Casimir inequalities for a spin-½ Heisenberg strip with three sites, one triangle and one square per cell

Each cell n ∈ ℤ has spins aₙ, bₙ and cₙ of length ½ (ħ = 1), and

H = Σₙ [4 (aₙ·bₙ + bₙ·cₙ + bₙ·cₙ₊₁ + cₙ·aₙ₊₂) + aₙ·aₙ₊₁ + aₙ·bₙ₊₁].

Bound the ground-state energy per cell, e, in exact rationals by adding angular momenta.

Bounds and percentage ranges are rounded outwards (lower ends down, upper ends up), but a fraction's decimal after ≈ is rounded to the nearest. The gap and percentages come from the printed bounds.

Averaged over n, let x = ⟨aₙ·bₙ⟩, y = ⟨aₙ·aₙ₊₁⟩, z = ⟨aₙ·bₙ₊₁⟩, u = ⟨bₙ·cₙ⟩, v = ⟨bₙ·cₙ₊₁⟩ and w = ⟨cₙ·aₙ₊₂⟩, so that e = 4x + y + z + 4u + 4v + 4w. A block here is two groups of spins, with one coupling inside each and one between them. The pairs in a group of total length A add up to [A(A + 1) − Σs(s + 1)]/2, and groups of lengths A ≥ B have a scalar product in [−B(A + 1), AB]. A block's lowest level is a linear inequality on the means, and a linear program combines these.

Single bonds give x ≥ −3/4, y ≥ −3/4, z ≥ −3/4, u ≥ −3/4, v ≥ −3/4 and w ≥ −3/4, so e ≥ −3 − 3/4 − 3/4 − 3 − 3 − 3 = −27/2 = −13.5.

Blocks of three spins:
- (a₁ + a₂ + b₂)² ≥ 3/4 (spin ½ or more) puts its three pairs' sum at or above (3/4 − 3×3/4)/2, so x + y + z ≥ −3/4 (the last optimum had −9/4).
- b₁·(a₁ + c₂) ≥ −½×(1 + 1), so x + v ≥ −1 (was −3/2).
- b₁·(c₁ + c₂) ≥ −½×(1 + 1), so u + v ≥ −1 (was −3/2).
- c₁·(b₁ + a₃) ≥ −½×(1 + 1), so u + w ≥ −1 (was −3/2).
- c₂·(b₁ + a₄) ≥ −½×(1 + 1), so v + w ≥ −1 (was −3/2).
Then e = (x + y + z) + 3(x + v) + (1/2)(u + v) + (7/2)(u + w) + (1/2)(v + w) ≥ −3/4 − 3 − 1/2 − 7/2 − 1/2 = −33/4 = −8.25. An optimal point is x = −1/2, y = 1/4, z = −1/2, u = −1/2, v = −1/2, w = −1/2.

Blocks of up to four spins:
- b₁·(a₁ + c₁ + c₂) ≥ −½×(3/2 + 1), so x + u + v ≥ −5/4 (was −3/2).
- a₃·(c₁ + b₃) ≥ −½×(1 + 1), so x + w ≥ −1.
- c₂·(b₁ + b₂ + a₄) ≥ −½×(3/2 + 1), so u + v + w ≥ −5/4 (was −3/2).
Then e = (x + y + z) + (3/2)(x + u + v) + (3/2)(x + w) + (5/2)(u + v + w) ≥ −3/4 − 15/8 − 3/2 − 25/8 = −29/4 = −7.25. An optimal point is x = −1/2, y = 0, z = −1/4, u = −1/2, v = −1/4, w = −1/2. Such blocks of five or six gain nothing in x, y, z, u, v and w alone.

Bring in the uncoupled p = ⟨bₙ·bₙ₊₁⟩, q = ⟨bₙ·aₙ₊₂⟩ and r = ⟨bₙ·aₙ₊₃⟩, which must cancel in the end:
- a₃·(c₁ + b₃ + b₄) ≥ −½×(3/2 + 1), so x + z + w ≥ −5/4.
- With a₃ + a₄ of length 0 or 1, −2 b₁·(a₃ + a₄) + a₃·a₄ is at least 0 − 3/4 = −3/4 or −1 + 1/4 = −3/4, so y − 2q − 2r ≥ −3/4.
- With b₁ + b₂ + a₄ of length ½ or 3/2, 3 c₂·(b₁ + b₂ + a₄) + b₁·b₂ + b₁·a₄ + b₂·a₄ is at least −9/4 − 3/4 = −3 or −15/4 + 3/4 = −3, so 3u + 3v + 3w + p + q + r ≥ −3.
- b₁·b₂ ≤ ½×½, so p ≤ 1/4.
Then e = (8/13)(x + y + z) + (5/13)(x + z + w) + (22/13)(x + u + v) + (17/13)(x + w) + (5/13)(y − 2q − 2r) + (10/13)(3u + 3v + 3w + p + q + r) − (10/13)p ≥ −6/13 − 25/52 − 55/26 − 17/13 − 15/52 − 30/13 − 5/26 = −93/13 ≈ −7.1538. An optimal point is x = −27/52, y = 1/52, z = −1/4, u = −25/52, v = −1/4, w = −25/52, p = 1/4, q = 11/52, r = 9/52.

All two-group blocks of up to six among nine consecutive spins (ordered a₁, b₁, c₁, a₂, …), with 24 unknowns, give e ≥ −6.8509 from 23 inequalities, a separate certificate that is not printed. The uncoupled p, q and r were picked with hindsight, by trying subsets of the means in this program's certificate.

From above, take products of blocks in which two groups at full length are coupled to their least total spin. The projection theorem gives the moments, and a bond between blocks has their product. Periods of 1, 2 and 3 cells were searched.
- Single spins, repeated every two cells: point a₁, b₁, b₂ up and c₁, a₂, c₂ down. Then x = (1/4 − 1/4)/2 = 0, y = −1/4, z = (1/4 − 1/4)/2 = 0, u = −1/4, v = −1/4 and w = (−1/4 + 1/4)/2 = 0, so e ≤ −9/4 = −2.25.
- Pairs, repeated every two cells: couple b₁ with c₂ to a singlet, so that ⟨b₁·c₂⟩ = −3/4; likewise c₁ with a₃; likewise a₂ with b₂. Then x = (0 − 3/4)/2 = −3/8, y = 0, z = 0, u = 0, v = (−3/4 + 0)/2 = −3/8 and w = (−3/4 + 0)/2 = −3/8, so e ≤ −9/2 = −4.5.
- Up to four spins: nothing lower was found.

Numerically, locally translation-invariant density matrices on 11 spins certify e ≥ −6.183 (1 s for the best cluster tried), and a matrix-product state of bond dimension 32 certifies e ≤ −5.872 (3 s). The gap between the rational bounds −6.8509 (from all two-group blocks) and −9/2 is 2.35, about 40% of |e| ≈ 5.872. By the numerical bounds, the rational lower bound's own error is 28 to 42% of that gap.

The matrix-product state has x = −0.4190, y = 0.0483, z = −0.1101, u = −0.2894, v = −0.3142, w = −0.4301, p = 0.0920, q = 0.1316 and r = 0.1428 (uncertified). Its excess over −93/13 is the sum of each inequality's slack times its multiplier:

inequality | slack | multiplier | product
x + y + z ≥ −3/4 | 0.2692 | 8/13 | 0.1657
x + z + w ≥ −5/4 | 0.2908 | 5/13 | 0.1118
x + u + v ≥ −5/4 | 0.2274 | 22/13 | 0.3848
x + w ≥ −1 | 0.1509 | 17/13 | 0.1973
y − 2q − 2r ≥ −3/4 | 0.2495 | 5/13 | 0.0960
3u + 3v + 3w + p + q + r ≥ −3 | 0.2653 | 10/13 | 0.2041
p ≤ 1/4 | 0.1580 | 10/13 | 0.1215

These products, from the rounded means, add up to 1.2812.

With coupling J on the x, u, v and w bonds, e = Jx + y + z + Ju + Jv + Jw. Keep to coupled pairs. Other blocks then matter too:
- a₁·(a₂ + b₂) ≥ −½×(1 + 1), so y + z ≥ −1.
- a₂·(a₁ + a₃ + b₃) ≥ −½×(3/2 + 1), so 2y + z ≥ −5/4.
- b₂·(a₁ + c₂ + c₃) ≥ −½×(3/2 + 1), so z + u + v ≥ −5/4.
- a₃·(c₁ + a₂ + b₄) ≥ −½×(3/2 + 1), so y + z + w ≥ −5/4.
- a₃·(c₁ + a₂ + a₄ + b₄) ≥ −½×(2 + 1), so 2y + z + w ≥ −3/2.

J | optimal x, y, z, u, v, w | e ≥
0 to 1/3 | 1/4, −1/4, −3/4, −1/4, −1/4, −1/4 | −1 − (1/2)J
1/3 to 1 | 0, −1/4, −1/2, −1/2, −1/4, −1/2 | −3/4 − (5/4)J
1 to 8 | −1/2, 0, −1/4, −1/2, −1/4, −1/2 | −1/4 − (7/4)J